The one-dimensional exponential model of H–He–H

Four electrons on a continuous line repel by w(r) = exp(−r/2), in atomic units. Fixed nuclei of charges 1, 2 and 1 at x = −2.5, 0 and 2.5 attract each with v(x) = −exp(−|x + 2.5|/2) − 2 exp(−|x|/2) − exp(−|x − 2.5|/2). E is the lowest singlet, and E′ the lowest triplet. Nuclear repulsion is not included.

Bounds, including those on v and orbital energies, are rounded outwards (lower ones down, upper ones up). Gaps come from the printed numbers.

Cutting the line at ±14 with Neumann conditions can only lower E, and v ≥ −0.006 outside. With one, two, three or four electrons out there, their repulsion dropped and the rest bounded as below, the energy is at least −3.970 − 0.006 = −3.976, −3.269 − 2 × 0.006 = −3.281, −1.933 − 3 × 0.006 = −1.951 or −4 × 0.006 = −0.024. So a lower bound for |x| < 14 holds on the whole line, up to −3.976.

At the nuclei, v(0) = −exp(−1.25) − 2 − exp(−1.25) = −2.573 and v(2.5) = −exp(−2.5) − 2 exp(−1.25) − 1 = −1.655. Inside the cuts, orbitals 1 to 6 have energies of at least −1.933, −1.373, −1.070, −0.650, −0.362, −0.170. Dropping w gives E ≥ −2 × 1.933 − 2 × 1.373 = −6.612.

A preliminary trial state gives E ≤ −4.32. Bazley's inequality w ≥ P[P(w + c)⁻¹P]⁻¹P − c holds for any projection P and shift c > 0. If P keeps the orbital products with energy under the cutoff −4.32 + 6c, all others stay at or above −4.32, and a finite matrix gives the bound. Projected singly, the pairs in the orbitals (1,1,2,2), even or odd under exchange, would trade means for harmonic means:
pair | number | ⟨w⟩ | 1/⟨1/(w + 0.02)⟩ − 0.02
(1,1) even | 1 | 0.642 | 0.548
(1,2) odd | 3 | 0.444 − 0.095 ≈ 0.349 | 0.274
(1,2) even | 1 | 0.444 + 0.095 ≈ 0.539 | 0.421
(2,2) even | 1 | 0.428 | 0.235
First order is about −6.612 + 0.642 + 3 × 0.349 + 0.539 + 0.428 ≈ −3.956. The cutoff −4.2 keeps 76 singlets and gives −4.362. The best trial state's main configurations in the first eight orbitals have these uncertified weights.
orbitals | energy | in that matrix's lowest state | in the best trial state
(1,1,2,2) | −2 × 1.933 − 2 × 1.373 = −6.612 | 0.5452 | 0.5371
(1,1,2,4) | −2 × 1.933 − 1.373 − 0.650 = −5.889 | 0.2434 | 0.2421
(1,1,3,3) | −2 × 1.933 − 2 × 1.070 = −6.006 | 0.1009 | 0.0970
(1,2,2,3) | −1.933 − 2 × 1.373 − 1.070 = −5.749 | 0.0573 | 0.0634
(1,1,3,5) | −2 × 1.933 − 1.070 − 0.362 = −5.298 | 0.0175 | 0.0175
(1,1,4,4) | −2 × 1.933 − 2 × 0.650 = −5.166 | 0.0144 | 0.0144
(1,1,2,6) | −2 × 1.933 − 1.373 − 0.170 = −5.409 | 0.0094 | 0.0096
all others | – | 0.0119 | 0.0189

Rayleigh–Ritz with walls at ±14 gives upper bounds, and gaps are relative to w's effect, 2.28.
c | cutoff | Neumann states | lower | upper | gap | time
0.02 | −4.2 | 76 | −4.362 | −4.325 | 1.6% | 70 ms
0.15 | −3.42 | 225 | −4.344 | −4.331 | 0.57% | 0.14 s
0.3 | −2.52 | 638 | −4.3384 | −4.3323 | 0.27% | 0.32 s
So −4.3384 ≤ E ≤ −4.3323. Removing electrons in turn (the least spin is lowest, by Lieb–Mattis) leaves [H–He–H]⁺ in [−3.9682, −3.9665], costing 0.3641 to 0.3719, then [H–He–H]²⁺ in [−3.26849, −3.26843], costing 0.69801 to 0.69977, then [H–He–H]³⁺ in [−1.93218, −1.93217], costing 1.33625 to 1.33632.

The same method encloses the other state.
state | bound without w (inside the cuts) | main orbitals and weight | lower | upper | minus E
lowest triplet | −6.309 | (1,1,2,3), 65% | −4.2639 | −4.2574 | [0.0684, 0.0810]

Moving the three nuclei gives:
spacings | nuclear repulsion | that plus E | E′ − E (≥ 0 by Lieb–Mattis)
1.5, 1.5 | 4w(1.5) + w(3) = 2.1126 | [−2.9612, −2.9529] | [0.1832, 0.1995]
2, 2 | 4w(2) + w(4) = 1.6069 | [−3.0793, −3.0722] | [0.1261, 0.1461]
2.5, 2.5 | 4w(2.5) + w(5) = 1.228104 | [−3.1103, −3.1041] | [0.0684, 0.0810]
3, 3 | 4w(3) + w(6) = 0.9423 | [−3.1173, −3.1075] | [0.0188, 0.0396]
4, 4 | 4w(4) + w(8) = 0.5597 | [−3.127, −3.116] | [0, 0.014]